Proving the ground-state spin of a linear bridge between two e_g² ions as the crystal field varies

The cluster has five orbitals and six electrons, with model parameters in eV:
- ions A and B: orbitals z² and x²−y² at ε = −6.4; U = 5, J = 0.8
- ligand L: orbital z at ε = 0; no interaction
Each atom has Σ εᵢnᵢ + U Σ nᵢ↑nᵢ↓, plus Kanamori's (U − 5J/2)nᵢnⱼ − 2J Sᵢ·Sⱼ + J(c†ᵢ↑c†ᵢ↓cⱼ↓cⱼ↑ + h.c.) for each pair of its orbitals. The hopping −t Σσ (c†ᵢσ cⱼσ + h.c.) has t = 1.5 for A(z²)–L(z) and B(z²)–L(z).

Let H(λ) be this Hamiltonian with λ eV added to the levels of A(z²) and B(z²). E(S) is the finite model's lowest energy with six electrons and total spin S. Which spin is lowest at each point of 0.5 ≤ λ ≤ 3?

Lower bounds are rounded down (after a tiny safety margin that can shift even round values), intervals where the spin is proved are rounded inwards, and those that contain a crossing outwards. Percentages come from the printed intervals.

Values on a grid prove nothing in between, but each E is a minimum of functions linear in λ, and so is concave. It therefore lies above the chord through any two lower bounds, between their points, and below the straight line ⟨H(λ)⟩ of any one trial state, whose slope is that state's occupation of the raised orbitals. The lower bounds below come from verified Cholesky factorizations (the numbers of multiplets are 50 for S = 0 and 45 for S = 1; 0.1 s in all), and the lines from the lowest state at each point, rounded upwards.

λ | E(0) ≥ | line above E(0) | E(1) ≥ | line above E(1) | other spins ≥
0.5 | −21.1232 | −22.3723 + 2.4986λ | −21.0330 | −22.2778 + 2.4897λ | −20.6123
1 | −19.8983 | −22.3023 + 2.4042λ | −19.8147 | −22.2021 + 2.3876λ | −19.4981
1.18 | −19.4682 | −22.2702 + 2.3747λ | −19.4644 | −21.3754 + 1.6196λ | −19.1011
1.2 | −19.4208 | −22.2665 + 2.3716λ | −19.4321 | −21.3712 + 1.6161λ | −19.0571
1.5 | −18.9015 | −19.9809 + 0.7197λ | −18.9550 | −21.302 + 1.5648λ | −18.4001
1.56 | −18.8587 | −19.9603 + 0.7063λ | −18.8615 | −21.2869 + 1.5549λ | −18.2692
3 | −18.0347 | −19.4119 + 0.4591λ | −16.7745 | −20.8439 + 1.3565λ | −15.1788

The lines above E(0) from λ = 0.5 and 1 meet at λ ≈ 0.74153, at a height of −20.5195. The nearest rival chord, under E(1), is at −20.4445 there and clears both ends too, so S = 0 on that whole interval. Between λ = 1.18 and 1.2, the chord under E(1) minus the line −22.2702 + 2.3747λ above E(0) goes from 0.003654 to −0.01154, which gives S = 0 from 1.18 up to 1.1848. Between λ = 1.2 and 1.18, the chord under E(0) minus the line −21.3712 + 1.6161λ above E(1) goes from 0.01108 to −0.003998, which gives S = 1 from 1.2 down to 1.186. The points were chosen one at a time, each near the middle of a long stretch that was still open. Using every interval's chords and the lines from its two ends, they decide this much:

point added | proved | share of the range left open
0.5 and 3 | S = 0 on (0.5, 0.61) and (1.99, 3) | 55%
1 | S = 0 on (0.5, 1.09) and (1.82, 3) | 29%
1.5 | S = 0 on (0.5, 1.12) and (1.58, 3); S = 1 on (1.38, 1.55) | 12%
1.2 | S = 0 on (0.5, 1.174) and (1.574, 3); S = 1 on (1.186, 1.554) | 1.3%
1.56 | S = 0 on (0.5, 1.1748) and (1.5641, 3); S = 1 on (1.1857, 1.5626) | 0.50%
1.18 | S = 0 on (0.5, 1.1848) and (1.5641, 3); S = 1 on (1.1853, 1.5626) | 0.080%

The singlet and the triplet cross somewhere in 1.1848 ≤ λ ≤ 1.1853. At λ = 1.18 their lines' slopes are 2.3747 and 1.6196, so raising λ favours the triplet. The triplet and the singlet cross somewhere in 1.5626 ≤ λ ≤ 1.5641. At λ = 1.56 their lines' slopes are 1.5549 and 0.7063, so raising λ favours the singlet.